A one-dimensional cluster A₂BC with contact forces

The real line holds two bosons A of mass 9, one particle B of mass 1 and one particle C of mass 1. H = Σpᵢ²/2mᵢ + Σgᵢⱼδ(xᵢ − xⱼ) over six pairs (ħ = 1), where g(AA) = −1, g(AB) = −2, g(AC) = 0 and g(BC) = −1. Is A₂BC stable, and where is the bottom E of its spectrum?

Decimal bounds, including those on the margin of stability, are rounded outwards (lower ones down, upper ones up). Percentages come from the printed bounds.

A pair of reduced mass μ has the cusp exp(−κ|x|), with κ = −μg: κ(AA) = 1 × 9/2 = 9/2, κ(AB) = 2 × 9/10 = 9/5, κ(AC) = 0 × 9/10 = 0 and κ(BC) = 1 × 1/2 = 1/2. So A₂ is bound at −½ × 9/2 × 1 = −9/4, AB is bound at −½ × 9/5 × 2 = −9/5 and BC is bound at −½ × 1/2 × 1 = −1/4.

Hall–Post: the internal kinetic energy is the sum of the pairs' relative ones with weights (mᵢ + mⱼ)/20, and each weight divides that pair's energy. That gives E ≥ −(9/4)/(9/10) − 2 × (9/5)/(1/2) − (1/4)/(1/10) = −61/5 = −12.2000.

Barta: E is at least the least Hψ/ψ of any positive ψ. The product ψ of the six cusps cancels every δ, and decays in each gap at the rate a = Σκ of the pairs spanning it. With vᵢ = −∂ᵢ ln ψ/mᵢ, the six orderings up to reflection have
ordering | a | v | Hψ/ψ = −Σ½mv² | probability
AABC | 63/10, 18/5, 1/2 | −7/10, 3/10, 31/10, 1/2 | −441/200 − 81/200 − 961/200 − 1/8 = −377/50 | 7/18
AACB | 63/10, 18/5, 41/10 | −7/10, 3/10, −1/2, 41/10 | −441/200 − 81/200 − 1/8 − 1681/200 = −557/50 | 35/738
ABAC | 63/10, 34/5, 1/2 | −7/10, −1/2, 7/10, 1/2 | −441/200 − 1/8 − 441/200 − 1/8 = −233/50 | 7/34
ABCA | 63/10, 34/5, 63/10 | −7/10, −1/2, 1/2, 7/10 | −441/200 − 1/8 − 1/8 − 441/200 = −233/50 | 5/306
ACAB | 63/10, 34/5, 41/10 | −7/10, −1/2, 3/10, 41/10 | −441/200 − 1/8 − 81/200 − 1681/200 = −557/50 | 35/1394
BAAC | 41/10, 34/5, 1/2 | −41/10, −3/10, 7/10, 1/2 | −1681/200 − 81/200 − 441/200 − 1/8 = −557/50 | 441/1394
The least value, in AACB, ACAB and BAAC, proves E ≥ −557/50 = −11.1400. The probabilities go as 1/Πa, and averaging gives E ≤ −83/10 = −8.3000.

The v need not be a gradient. Squaring ∂ᵢ + mᵢvᵢ proves E ≥ −max Σ½mv² whenever the separation speeds of two neighbours, before and after their exchange, add up to at least −2g: 2 for AA, 4 for AB, 0 for AC and 2 for BC. The optimum rounds to this, with v reversed and negated in mirror images.
ordering | v | Σ½mv²
AABC | −0.74, 0.26, 3.24, 1.13 | 8.65565
AACB | −0.65, 0.35, −0.66, 3.45 | 8.62155
ABAC | −1, −0.11, 0.91, 0.9 | 8.6375
ABCA | −1, −0.1, 0.9, 0.91 | 8.63645
ACAB | −0.66, −0.66, 0.35, 3.45 | 8.6805
BAAC | −3.45, −0.34, 0.66, 0.66 | 8.64945
In BAAC, for instance, BA has 3.11 + 0.89 = 4 with ABAC, AA has 2 × 1 = 2 and AC has 0 + 0 = 0 with BACA. Hence E ≥ −8.6805.

For an upper bound, let the rate in a gap depend freely on the two groups that it separates: a = 7 for A–ABC, 3.6 for B–A₂C, 0.78 for C–A₂B, 3.9 for A₂–BC and 7.2 for AB–AC.
ordering | probability | v | Σ½mv² | contacts Σga
AABC | 0.3345 | −7/9, 31/90, 3.12, 0.78 | 8.428 | −7 − 7.8 − 0.78 = −15.58
AACB | 0.0725 | −7/9, 31/90, 0.3, 3.6 | 9.781 | −7 − 3.6 = −10.6
ABAC | 0.1812 | −7/9, −0.2, 107/150, 0.78 | 5.336 | −14 − 14.4 = −28.4
ABCA | 0.0202 | −7/9, −0.2, 0.2, 7/9 | 5.484 | −14 − 7.2 = −21.2
ACAB | 0.0393 | −7/9, −0.2, 0.4, 3.6 | 9.942 | −7.2
BAAC | 0.3523 | −3.6, −0.4, 107/150, 0.78 | 9.794 | −7.2 − 7.2 = −14.4
The unrounded entries give E ≤ −8.4637, and sums of 3, 8 and 24 such functions, with identical particles told apart and then symmetrized, give −8.4788, −8.5052 and −8.5128 (1.2 s).

Against E ≤ −8.5128, relative gaps are 43% for Hall–Post, 31% for Barta and 1.6% for the unrounded v, whose bound is −8.6478 (10 ms). Uncertified, the optimum's multipliers (and the trial state) give probability 0.385 (0.363) to BAAC, 0.308 (0.328) to AABC and 0.148 (0.174) to ABAC, the trial state's three likeliest orderings, while ⟨δ⟩ is 5.17 (5.33) for AA, 2.82 (2.75) for AB, 0.67 (0.68) for AC and 0.84 (0.72) for BC.

The same bound on the fragments gives thresholds of at least −8.2037 for C + A₂B, −5/2 for A₂ + BC, at least −2.2501 for B + A₂C, at least −2.2004 for A + ABC and −9/5 for AB + AC. So A₂BC is stable, by at least 0.3091, or about 3.6% of |E|.